Moment hierarchy for the transverse-field Ising antiferromagnet on the kagome lattice with fully connected hexagons, J = (0.2, 0.5, 1), h = 2.5

Spins 1/2 with Pauli matrices X, Y, Z sit on the infinite kagome lattice with fully connected hexagons. Its 2D cell has three sites (A1 to A3), and A2(0,−1) is A2 shifted by (0,−1) cells. Each cell's 15 bonds form three symmetry classes:
class 1, J₁ = 0.2: A1–A2, A1–A2(0,−1), A1–A3, A1–A3(1,−1), A2–A3, A2–A3(1,0) (making a connected net)
class 2, J₂ = 0.5: A1–A2(−1,0), A1–A2(1,−1), A1–A3(1,0), A1–A3(0,−1), A2–A3(0,1), A2–A3(1,−1) (second neighbours, making separate nets)
class 3, J₃ = 1: A1–A1(1,0), A2–A2(1,−1), A3–A3(0,1) (diameters of the hexagons, making chains)
H = Σ J ZᵢZⱼ − h Σ Xᵢ counts each bond once, with h = 2.5. Bound the ground-state energy per site, e.

Bounds and proved ranges are rounded outwards (lower ends down, upper ends up). Gaps and percentages come from the printed numbers.

Let z₁, z₂, z₃ be the means of ⟨ZZ⟩ over each class and x that of ⟨X⟩ over the sites. Then e = 0.4 z₁ + z₂ + z₃ − 2.5 x. Squares give a first bound. Products are symmetrized, so that anticommuting strings cancel, and a string outside H is bounded by ±1.
Call A1 site 0 and A2, A3, A2(0,−1), A3(1,−1), A2(−1,0), A3(1,0), A3(0,−1), A2(1,−1), A1(1,0), A1(−1,0) sites 1 to 10, with T₁ = Z₀Z₁+Z₀Z₂+Z₀Z₃+Z₀Z₄, T₂ = Z₀Z₅+Z₀Z₆+Z₀Z₇+Z₀Z₈, T₃ = Z₀Z₉+Z₀Z₁₀ and T₄ = X₀. For V = −1.18 − 0.02 T₁ − 0.09 T₂ − 0.2 T₃ + T₄,
  0 ≤ V² = 1.3924 + 0.0472 T₁ + 0.2124 T₂ + 0.472 T₃ − 2.36 T₄ + 0.0004 T₁² + 0.0036 T₁T₂ + 0.008 T₁T₃ − 0.04 T₁T₄ + 0.0081 T₂² + 0.036 T₂T₃ − 0.18 T₂T₄ + 0.04 T₃² − 0.4 T₃T₄ + T₄².
On average T₁ = 4z₁, T₂ = 4z₂, T₃ = 2z₃, T₄ = x, T₁² ≤ 8 + 4z₁ + 4z₂, T₁T₂ ≤ 8 + 4z₁ + 4z₃, T₁T₃ ≤ 4 + 4z₂, T₁T₄ = 0, T₂² ≤ 12 + 4z₂, T₂T₃ ≤ 4 + 4z₁, T₂T₄ = 0, T₃² ≤ 4, T₃T₄ = 0 and T₄² = 1, so 0.3488 z₁ + 0.9156 z₂ + 0.9584 z₃ − 2.36 x ≥ −2.8576.
Multiplying by 1.043 gives e ≥ −2.98048 + R, with the remainder R = 0.03621 z₁ + 0.04503 z₂ + 0.00039 z₃ − 0.03852 x (rounded away from zero). Since z₁ ≥ −1, z₂ ≥ −1, z₃ ≥ −1 and x ≤ 1, R ≥ −0.12015. So e ≥ −3.1007.

Any state bounds e from above. These repeat a unit along the given cell vectors, perhaps with commuting or disjoint gates on top, so that interval arithmetic can evaluate them on the infinite lattice.
optimized unit | repeated by | e ≤
six unentangled spins | (1,0) (1,−2) | −2.5012
three spins with 15 commuting gates exp(−iθSᶻSᶻ), one a bond, in local axes | (1,0) (0,1) | −2.6315
one 15-site cluster | (2,−3) (1,1) | −2.5882
one 16-site and one 2-site cluster joined by four 4-site gates | (2,−2) (1,2) | −2.6230

The matrix ⟨P†Q⟩ over any list of operators is positive semidefinite in every state. A ground state averaged over symmetries keeps its energy, so entries can be equated under translations and 12 point operations, and many vanish or coincide by spin symmetries and time reversal. Optimizing over the remaining entries, or moments, is a semidefinite program, whose dual certificate is verified in interval arithmetic. The list is centred on A1, with 1 included, and reach is the sum of an operator's sites' distances from the centre, in bonds. For example, with A1, A2, A2(−1,0), A1(1,0) as sites 0 to 3, the matrix's real part includes
P \ Q | Z₀ | Z₁ | Z₂ | Z₃ | iY₀
Z₀ | 1 | z₁ | z₂ | z₃ | x
Z₁ | z₁ | 1 | ⟨Z₁Z₂⟩ | z₂ | 0
Z₂ | z₂ | ⟨Z₁Z₂⟩ | 1 | ⟨Z₂Z₃⟩ | 0
Z₃ | z₃ | z₂ | ⟨Z₂Z₃⟩ | 1 | 0
iY₀ | x | 0 | 0 | 0 | 1

rung | operators added (how many) | moments | e ≥ | relative gap to −2.6315 | uncertified z₁, z₂, z₃, x | seconds
1 | X, Y, Z to reach 1 (33); H's own bond strings to reach 1 (10) | 47 | −2.6772 | 1.7% | 0.07, −0.13, −0.29, 0.91 | <0.1
2 | X, Y, Z to reach 2 (123); H's own bond strings to reach 3 (78) | 426 | −2.6488 | 0.66% | 0.03, −0.10, −0.23, 0.93 | 0.3
3 | other Pauli strings on bonds to reach 1 (80) | 975 | −2.6443 | 0.49% | 0.02, −0.09, −0.21, 0.94 | 0.9
4 | X, Y, Z to reach 5 (717); H's own bond strings to reach 4 (158) | 3855 | −2.6419 | 0.40% | 0.02, −0.09, −0.20, 0.94 | 51

Starting from rung 3's −2.6443, each group of operators is either dropped or extended by one shell, and the extensions' gains were used to choose rung 4:
operators | e ≥ if dropped | next reach (how many) | moments | e ≥ if extended
X, Y, Z | −2.6678 | 3 (267) | 1570 | −2.6422
H's own bond strings | −2.6443 | 4 (158) | 1458 | −2.6443
other Pauli strings on bonds | −2.6488 | 2 (256) | 2174 | −2.6437
Dropping X, Y, Z costs most, 0.0235 or 184% of that rung's gap. Of the extensions that were run, that of X, Y, Z gains most, 0.0021 or 16% of that rung's gap.

Rung 4 raises the −3.1007 worked out above to −2.6419, with a separate certificate that isn't printed. So −2.6419 ≤ e ≤ −2.6315, which is 0.1303 to 0.1407 below the unentangled state's −2.5012. Minimizing and maximizing a mean under rung 3 and e ≤ −2.6315 bounds it too.
symmetry-averaged mean | rung 4, uncertified | best trial state | proved range
z₁ | 0.019 | 0.009 | −0.032 to 0.087
z₂ | −0.086 | −0.071 | −0.146 to −0.036
z₃ | −0.203 | −0.173 | not run
x | 0.944 | 0.956 | 0.890 to 0.972
ZZ on A1–A1(0,1) (2 steps) | −0.003 | not run | −0.048 to 0.040
ZZ on A1–A2(1,0) (2 steps) | −0.010 | not run | −0.079 to 0.031
ZZ on A1–A1(1,−2) (3 steps) | −0.007 | not run | −0.200 to 0.134
ZZ on A1–A1(0,2) (3 steps) | 0.006 | not run | not run
ZZ on A1–A1(1,−3) (4 steps) | 0.001 | not run | not run

At other values of h, rung 3 and a state with commuting gates, its repeating unit and angles chosen afresh for each row, give these bounds, beside the rung's uncertified means:
h | e ≥ | e ≤ | relative gap | z₁ | z₂ | z₃ | x | ZZ on A1–A1(0,1)
1 | −1.4679 | −1.4257 | 3.0% | 0.28 | −0.30 | −0.74 | 0.54 | 0.001
1.5 | −1.7854 | −1.7321 | 3.1% | 0.21 | −0.25 | −0.55 | 0.72 | −0.004
2 | −2.1864 | −2.1577 | 1.3% | 0.08 | −0.14 | −0.32 | 0.88 | −0.01
3 | −3.1200 | −3.0925 | 0.89% | 0.01 | −0.07 | −0.17 | 0.96 | −0.002
3.5 | −3.6032 | −3.5802 | 0.64% | 0.002 | −0.06 | −0.14 | 0.97 | −0.001
4.5 | −4.5812 | −4.5633 | 0.39% | −0.003 | −0.05 | −0.11 | 0.98 | 0.00